A wire network of nine cells at flux 1/6 per square

1 2 3 ·
1 4 5 6
7 4 8 9

Equal digits mark the unit squares of one cell, and thin wires follow the cells' outlines. With f = 1/6 flux quanta per square, bound the lowest eigenvalue λ of (−i d/ds − a)², where a is the vector potential along a wire and junctions are Kirchhoff. In a superconductor, λ sets the Little–Parks shift of Tc.

Bounds are rounded outwards (lower ones down, upper ones up). Percentages come from the printed bounds.

From the picture's lower left corner, the junctions are at A(1, 3), B(2, 3), C(1, 2), D(2, 2), E(3, 2), F(0, 1), G(1, 1), H(2, 1), I(3, 1), J(4, 1), K(1, 0), L(2, 0), M(3, 0). A ring of length P whose flux is δ from an integer costs at least (2πδ/P)². Share out each wire's kinetic energy among rings:

cells enclosed | wires | P | flux | level | share | share×level ≥
1 | AC AF CG FG | 6 | 1/3 | π²/81 | 1/10 | 0.012
3 | BD BE DE | 4 | 1/6 | π²/144 | 3/10 | 0.020
7 | FG FK GK | 4 | 1/6 | π²/144 | 3/10 | 0.020
1, 2 | AB AF BD CD CG FG | 8 | 1/2 | π²/64 | 1/5 | 0.030
1, 4 | AC AF CD DH FG GK HL KL | 10 | 2/3 | π²/225 | 1/10 | 0.004
1, 7 | AC AF CG FK GK | 8 | 1/2 | π²/64 | 1/5 | 0.030
2, 3 | AB AC BE CD DE | 6 | 1/3 | π²/81 | 1/5 | 0.024
2, 4 | AB AC BD CG DH GK HL KL | 8 | 1/2 | π²/64 | 1/10 | 0.015
4, 5 | CD CG DE EI GK HI HL KL | 8 | 1/2 | π²/64 | 1/10 | 0.015
4, 7 | CD CG DH FG FK HL KL | 8 | 1/2 | π²/64 | 1/5 | 0.030
4, 8 | CD CG DH GK HI IM KL LM | 8 | 1/2 | π²/64 | 1/10 | 0.015
6, 9 | EI EJ IM JM | 6 | 1/3 | π²/81 | 1/2 | 0.060
8, 9 | HI HL IJ JM LM | 6 | 1/3 | π²/81 | 3/10 | 0.036
2, 3, 5 | AB AC BE CD DH EI HI | 8 | 1/2 | π²/64 | 1/10 | 0.015
3, 5, 6 | BD BE DH EJ HI IJ | 8 | 1/2 | π²/64 | 1/5 | 0.030
5, 6, 8 | DE DH EJ HL IJ IM LM | 8 | 1/2 | π²/64 | 1/10 | 0.015
5, 8, 9 | DE DH EI HL IJ JM LM | 8 | 1/2 | π²/64 | 1/10 | 0.015
1, 2, 3, 4, 5, 7, 8 | AB AF BE EI FK IM KL LM | 12 | 3/2 | π²/144 | 1/5 | 0.013
1, 2, 4, 5, 6, 7, 8 | AB AF BD DE EJ FK IJ IM KL LM | 14 | 3/2 | π²/196 | 1/10 | 0.005
1, 2, 4, 5, 6, 8, 9 | AB AF BD DE EJ FG GK JM KL LM | 14 | 3/2 | π²/196 | 1/10 | 0.005

No wire's shares may exceed 1 in all, and each wire collects share×level from every ring through it. The phase θ is for later.

wire | cells beside it | ℓ | θ = 2πf∫x dy | share used | cost per probability
AB | 2 | 1 | 0 | 1 | 0.030 + 0.024 + 0.015 + 0.015 + 0.013 + 0.005 + 0.005 = 0.107
AC | 1, 2 | 1 | −π/3 | 4/5 | 0.012 + 0.004 + 0.030 + 0.024 + 0.015 + 0.015 = 0.100
AF | 1 | 3 | 0 | 1 | 0.012 + 0.030 + 0.004 + 0.030 + 0.013 + 0.005 + 0.005 = 0.099
BD | 2, 3 | 1 | −2π/3 | 1 | 0.020 + 0.030 + 0.015 + 0.030 + 0.005 + 0.005 = 0.105
BE | 3 | 2 | −π | 1 | 0.020 + 0.024 + 0.015 + 0.030 + 0.013 = 0.102
CD | 2, 4 | 1 | 0 | 1 | 0.030 + 0.004 + 0.024 + 0.015 + 0.030 + 0.015 + 0.015 = 0.133
CG | 1, 4 | 1 | −π/3 | 1 | 0.012 + 0.030 + 0.030 + 0.015 + 0.015 + 0.030 + 0.015 = 0.147
DE | 3, 5 | 1 | 0 | 1 | 0.020 + 0.024 + 0.015 + 0.015 + 0.015 + 0.005 + 0.005 = 0.099
DH | 4, 5 | 1 | −2π/3 | 1 | 0.004 + 0.015 + 0.030 + 0.015 + 0.015 + 0.030 + 0.015 + 0.015 = 0.139
EI | 5, 6 | 1 | −π | 1 | 0.015 + 0.060 + 0.015 + 0.015 + 0.013 = 0.118
EJ | 6 | 2 | −4π/3 | 1 | 0.060 + 0.030 + 0.015 + 0.005 + 0.005 = 0.115
FG | 1, 7 | 1 | 0 | 1 | 0.012 + 0.020 + 0.030 + 0.004 + 0.030 + 0.005 = 0.101
FK | 7 | 2 | 0 | 1 | 0.020 + 0.030 + 0.030 + 0.013 + 0.005 = 0.098
GK | 4, 7 | 1 | −π/3 | 1 | 0.020 + 0.004 + 0.030 + 0.015 + 0.015 + 0.015 + 0.005 = 0.104
HI | 5, 8 | 1 | 0 | 4/5 | 0.015 + 0.015 + 0.036 + 0.015 + 0.030 = 0.111
HL | 4, 8 | 1 | −2π/3 | 1 | 0.004 + 0.015 + 0.015 + 0.030 + 0.036 + 0.015 + 0.015 = 0.130
IJ | 6, 9 | 1 | 0 | 4/5 | 0.036 + 0.030 + 0.015 + 0.015 + 0.005 = 0.101
IM | 8, 9 | 1 | −π | 1 | 0.015 + 0.060 + 0.015 + 0.013 + 0.005 = 0.108
JM | 9 | 2 | −4π/3 | 1 | 0.060 + 0.036 + 0.015 + 0.005 = 0.116
KL | 4 | 1 | 0 | 1 | 0.004 + 0.015 + 0.015 + 0.030 + 0.015 + 0.013 + 0.005 + 0.005 = 0.102
LM | 8 | 1 | 0 | 1 | 0.015 + 0.036 + 0.015 + 0.015 + 0.013 + 0.005 + 0.005 = 0.104

The cheapest wire bounds the whole, so λ ≥ 0.098, set by FK. From above, London's trial state has constant modulus. If its phase winds (0, 0, 0, 1, 0, 0, 0, 0, 0) times around the cells, its loop currents 2πj obey Kirchhoff's equations, with lengths as resistances and winding − flux as the source:

6j₁ − j₂ − j₄ − j₇ = −1/3
−j₁ + 4j₂ − j₃ − j₄ = −1/6
−j₂ + 4j₃ − j₅ = −1/6
−j₁ − j₂ + 6j₄ − j₅ − j₇ − j₈ = 1 − 1/3
−j₃ − j₄ + 4j₅ − j₆ − j₈ = −1/6
−j₅ + 4j₆ − j₉ = −1/6
−j₁ − j₄ + 4j₇ = −1/6
−j₄ − j₅ + 4j₈ − j₉ = −1/6
−j₆ − j₈ + 4j₉ = −1/6

Thus j ≈ (−0.0637, −0.0629, −0.0786, 0.0573, −0.0848, −0.0827, −0.0433, −0.0684, −0.0795), and Σj×(right side) ≈ 0.1428. Times 4π², over the total length 27, this gives λ ≤ 0.2088. The windings (1, 0, 0, 0, 0, 0, 0, 0, 0) give the next-lowest value, 0.3012.

Solving on each wire gives an exact count. The levels below k² number Σ⌊kℓ/π⌋ plus the negative pivots of the Hermitian matrix with diagonal Σ cot kℓ and off-diagonals −Σexp(iθ)/sin kℓ.

Here every kℓ is below π, so only the pivots count.

k | pivots, A to M | count
0.4369 | 4.55, 3.89, 4.81, 5.49, 4.01, 2.69, 3.24, 4.83, 5.69, 1.97, 1.99, 2.53, 0.0034 | 0
0.437 | 4.55, 3.89, 4.81, 5.48, 4.01, 2.68, 3.24, 4.83, 5.69, 1.97, 1.99, 2.52, −0.0014 | 1

The count gives 0.190881 ≤ λ ≤ 0.190969. The rings reach 51% of that upper bound, and London's exceeds it by 9.3%.

The three methods at this and other fields:

flux f | rings' bound, best shares | λ | London's bound | windings
1/12 | 0.0523 | 0.0916 to 0.0917 | 0.0974 | (0, 0, 0, 0, 0, 0, 0, 0, 0)
1/6 | 0.104 | 0.190881 to 0.190969 | 0.209 | (0, 0, 0, 1, 0, 0, 0, 0, 0)
1/4 | 0.129 | 0.264 to 0.265 | 0.348 | (1, 0, 0, 1, 0, 0, 0, 0, 0)
1/3 | 0.0793 | 0.252 to 0.253 | 0.401 | (1, 0, 0, 1, 1, 0, 0, 0, 0)
5/12 | 0.0726 | 0.267 to 0.268 | 0.460 | (1, 0, 0, 1, 1, 0, 0, 0, 1)
1/2 | 0.126 | 0.278 to 0.279 | 0.464 | (1, 0, 1, 1, 0, 1, 1, 1, 0)